The mixture A₄B₂ in a one-dimensional trap, with contact forces

Four bosons A of mass 2 and two bosons B of mass 1 move in ℝ, each with p²/2m + ½mx² (ħ = ω = 1). A pair at distance r has V = 0 for AA, V = −δ(r) for AB and V = δ(r) for BB. E is the ground-state energy.

Bounds, including those on the pairs' levels, are rounded outwards (lower ones down, upper ones up); a tiny safety margin can shift even round values. The gap and percentages come from the printed numbers.

The total mass is 8 + 2 = 10. Post's identity makes H − 1/2 a sum of pair terms ½wp² + ½kr² + V, with k = mm′/10 and w = (m + m′)²/(10mm′). For gδ(r) the lowest level is η√(wk), where 2Γ(¾ − η/2)/Γ(¼ − η/2) = −γ and γ = g/(w³k)^¼.
pair | number | k | w | √(wk) | γ | η | level ≥
AA | 6 | 2/5 | 2/5 | 0.4000 | 0 | 0.5000 | 0.1999
AB | 8 | 1/5 | 9/20 | 0.3000 | −2.72166 | −3.6709 | −1.1013
BB | 1 | 1/10 | 2/5 | 0.2000 | 3.536 | 1.2268 | 0.2453
So E ≥ 0.5 + 6 × 0.1999 − 8 × 1.1013 + 0.2453 = −6.8657.

The internal kinetic energy of A₄ and B₂ can be reshared, since any normalized mix of pᵢ − P/N, pⱼ − P′/N′ and two species' relative momentum is conjugate to r, with P and P′ their total momenta. A share s from N bosons of total mass M gives like pairs w = 4s/M, and n unlike pairs √w = Σ√(s(N − 1)²/Mn) + √((M + M′)²/10MM′n). A gives 0.077 (was 4/5) to AA and 0.923 (was 1/5) to AB; B gives 0.966 (was 4/5) to AB and 0.034 (was 1/5) to BB (20 ms to optimize).
pair | w, rounded down | √(wk) | γ | η | level ≥
AA | 0.077 × 1/2 ≥ 0.038500 | 0.1241 | 0 | 0.5000 | 0.0620
AB | [√(0.923 × 9/64) + √(0.966 × 1/16) + √(5/64)]² ≥ 0.78410 | 0.39601 | −1.7945845 | −1.54092 | −0.6103
BB | 0.034 × 2 ≥ 0.068000 | 0.08246 | 13.35 | 1.4181 | 0.1169
Now E ≥ 0.5 + 6 × 0.0620 − 8 × 0.6103 + 0.1169 = −3.8935.

From above take exp(−½Σar²), with a = 0.62 for AA, 0.83 for AB and −0.11 for BB. A pair has ⟨r²⟩ = (1/2)R and ⟨δ⟩ = 1/√(πR), where R is its resistance in a network of conductances a. Modes within A have stiffness 4 × 0.62 + 2 × 0.83 = 4.14 and within B have stiffness 4 × 0.83 − 2 × 0.11 = 3.1. Energies are rounded up.
pair | R | (1/4)a(1/m + 1/m′) | (1/4)kR | ⟨V⟩ | all such pairs
AA | 2/4.14 ≈ 0.4831 | 0.1550 | 0.0484 | 0 | 1.2204
AB | (3/4)/4.14 + (1/2)/3.1 + 1/6.640 ≈ 0.4931 | 0.3113 | 0.0247 | −0.8034 | −3.7392
BB | 2/3.1 ≈ 0.64516 | −0.0550 | 0.0162 | 0.7025 | 0.6637
With the centre of mass, E ≤ −1.3551.

So −3.8935 ≤ E ≤ −1.3551. The gap 2.5384 is 36% of the trial state's Σ|⟨V⟩| = 7.13, and resharing closed 54% of Post's. Gaussians of the unrounded widths overshoot the reshared levels by totals of 0.0379 for AA, 1.8334 for AB and 0.6282 for BB, leaving 0.0389 for the trial state's extra kinetic energy and rounding. Attraction wins, as E is below the free 3. Without the trap this state has internal energy −2.359 or less, so some of the atoms bind by themselves.

Changing only AB gives:
V for AB | A's share to AB | Post | reshared | upper
δ(r) | 0.36 | 4.739 | 4.772 | 6.215
−0.5δ(r) | 0.67 | −0.023 | 0.448 | 1.372
−2δ(r) | 0.993 | −33.592 | −18.917 | −10.383